Driven two-photon Jaynes–Cummings model: bounds on ⟨σz⟩

A doublet (σz = ±1, σ₊ = σ₋† = |↑⟩⟨↓|) couples to an untruncated oscillator a. In units of a's quantum,
H = a†a + 1.5σz + 0.2(a²σ₊ + a†²σ₋) + 0.25(σ₊ + σ₋).
Enclose ⟨σz⟩ in the lowest of the states that H connects to |0,↓⟩ (no quanta).

Bounds are rounded outwards (lower ones down, upper ones up), and pivots are rounded down. Widths come from the printed numbers.

a²σ₊ annihilates |0,↓⟩, and σ₊ and a†²σ₋ alternately generate |0,↓⟩, |0,↑⟩, |2,↓⟩, |2,↑⟩, |4,↓⟩, …. In this chain d(n) = ⟨n|H|n⟩ and β(n) = ⟨n−1|H|n⟩², counting sites from 0.
|2j,↓⟩: d(2j) = 2j − 1.5, β(2j) = 0.04(2j)(2j−1).
|2j,↑⟩: d(2j+1) = 2j + 1.5, β(2j+1) = 0.0625.
Thus d = −1.5, 1.5, 0.5, 3.5, 2.5, 5.5, 4.5, 7.5, … and β = 0, 0.0625, 0.08, 0.0625, 0.48, 0.0625, 1.2, 0.0625, ….

The lowest state is a trial state for H + εσz, whose lowest level therefore obeys E(ε) ≤ E(0) + ε⟨σz⟩. So E(0) is needed from above, and E(±ε) from below. The state ψ = (100, −8, 1) has Σψ² = 10065 and Σdψ² = −15000 + 96 + 0.5 = −14903.5, and the links subtract 2(800√0.0625 + 8√0.08) ≥ 404.5, so ⟨H⟩ ≤ (−14903.5 − 404.5)/10065 ≤ −1.5209. Its own value of σz, (−10000 + 64 − 1)/10065 ≈ −0.987, is no bound.

For ε = 0.05, d(2j) = 2j − 1.55 and d(2j+1) = 2j + 1.55. For any weight q > 0, a link can lower the energy by at most qψ(n)² + (β/q)ψ(n−1)², by a completed square. So H ≥ diag R, with R(n) = d(n) − q(n) − β(n+1)/q(n+1) and q(0) = 0. The weights q(2j) = 0.8(2j) and q(2j+1) = 2.5 give
R(2j) = 2j − 1.55 − 0.8(2j) − 0.025 = 0.4j − 1.575,
R(2j+1) = 2j + 1.55 − 2.5 − 0.05(2j+1) = 1.9j − 1.
Beyond site 3, R(n) ≥ R(4) = −0.775 ≥ x = −1.5704, so there the pivots of H − x, eliminated inwards by p(n) = d(n) − x − β(n+1)/p(n+1), are at least q(n). From q(4) = 3.2, rounding down:
p(3): 5.1204 − 0.48/3.2 → 4.9704
p(2): 2.0204 − 0.0625/4.9704 → 2.0078
p(1): 3.1204 − 0.08/2.0078 → 3.0805
p(0): 0.0204 − 0.0625/3.0805 → 0.0001
All are positive, so E(0.05) ≥ −1.5704.

For ε = −0.05, d(2j) = 2j − 1.45 and d(2j+1) = 2j + 1.45. The same q gives R(2j) = 0.4j − 1.475 and R(2j+1) = 1.9j − 1.1. Beyond site 3, R(n) ≥ R(4) = −0.675 ≥ x = −1.4718, and from q(4) = 3.2:
p(3): 4.9218 − 0.48/3.2 → 4.7718
p(2): 2.0218 − 0.0625/4.7718 → 2.0087
p(1): 2.9218 − 0.08/2.0087 → 2.8819
p(0): 0.0218 − 0.0625/2.8819 → 0.0001
So E(−0.05) ≥ −1.4718.

Hence ⟨σz⟩ ≥ (−1.5704 + 1.5209)/0.05 = −0.99 and ⟨σz⟩ ≤ (−1.5209 + 1.4718)/0.05 = −0.982. With more digits in the energies:
last site kept | ε | lower | upper | width/range of σz
1 | ±0.1 | −0.9903 | −0.9814 | 0.0045
1 | ±0.01 | −1.021 | −0.951 | 0.035
1 | ±0.001 | −1.34 | −0.64 | 0.35
3 | ±0.1 | −0.9870 | −0.9850 | 0.0010
3 | ±0.01 | −0.98614 | −0.98593 | 1.1e-4
3 | ±0.001 | −0.98610 | −0.98597 | 6.5e-5
5 | ±0.1 | −0.9870 | −0.9850 | 0.0010
5 | ±0.01 | −0.98613 | −0.98594 | 9.5e-5
5 | ±0.001 | −0.986044 | −0.986024 | 1.0e-5

The curvature −E″(0) ≈ 0.018 adds about 0.018|ε| to the width at small ε, while errors in the energies are divided by |ε|. From the row with last site 5 and ε = ±0.001, −0.986044 ≤ ⟨σz⟩ ≤ −0.986024.